Casimir inequalities for the spin-3/2 Heisenberg dimerized J₁–J₂ chain

Each cell n ∈ ℤ has spins aₙ and bₙ of length 3/2 (ħ = 1), and

H = Σₙ [4 aₙ·bₙ + bₙ·aₙ₊₁ − 4 (aₙ·aₙ₊₁ + bₙ·bₙ₊₁)].

Bound the ground-state energy per cell, e, in exact rationals by adding angular momenta.

Bounds and percentage ranges are rounded outwards (lower ends down, upper ends up). The gap and percentages come from the printed bounds.

Averaged over n, let x = ⟨aₙ·bₙ⟩, y = ⟨bₙ·aₙ₊₁⟩ and z = ⟨aₙ·aₙ₊₁ + bₙ·bₙ₊₁⟩/2, so that e = 4x + y − 8z. A block here is two groups of spins, with one coupling inside each and one between them. The pairs in a group of total length A add up to [A(A + 1) − Σs(s + 1)]/2, and groups of lengths A ≥ B have a scalar product in [−B(A + 1), AB]. A block's lowest level, averaged over its images under the lattice's symmetries, is a linear inequality on the means, and a linear program combines these.

Single bonds give x ≥ −15/4, y ≥ −15/4 and z ≤ 9/4, so e ≥ −15 − 15/4 − 18 = −147/4 = −36.75.

Blocks of three spins:
- b₁·(a₁ + a₂) ≥ −3/2×(3 + 1), so x + y ≥ −6 (the last optimum had −15/2).
Then e = 3x + (x + y) − 8z ≥ −45/4 − 6 − 18 = −141/4 = −35.25. An optimal point is x = −15/4, y = −9/4, z = 9/4. Such blocks of four, five or six gain nothing in x, y and z alone.

All two-group blocks of up to six among seven consecutive spins (ordered a₁, b₁, a₂, …), with 9 unknowns, stay at −141/4.

From above, take products of blocks in which two groups at full length are coupled to their least total spin. The projection theorem gives the moments, and a bond between blocks has their product. Periods of 1, 2, 3 and 4 cells were searched.
- Single spins, repeated every cell: point a₁ up and b₁ down. Then x = −9/4, y = −9/4 and z = 9/4, so e ≤ −117/4 = −29.25.
- Pairs: nothing lower was found.
- Up to four spins: nothing lower was found.

Numerically, locally translation-invariant density matrices on 6 spins certify e ≥ −32.243 (1 s for the best cluster tried), and a matrix-product state of bond dimension 32 certifies e ≤ −31.259 (1 s). The gap between the rational bounds −141/4 and −117/4 is 6.00, about 19% of |e| ≈ 31.259. By the numerical bounds, the rational lower bound's own error is 50 to 67% of that gap.

The matrix-product state has x = −2.881, y = −2.480 and z = 2.157 (uncertified). Its excess over −141/4 is the sum of each inequality's slack times its multiplier:

inequality | slack | multiplier | product
x ≥ −15/4 | 0.869 | 3 | 2.607
x + y ≥ −6 | 0.639 | 1 | 0.639
z ≤ 9/4 | 0.093 | 8 | 0.744

These products, from the rounded means, add up to 3.990.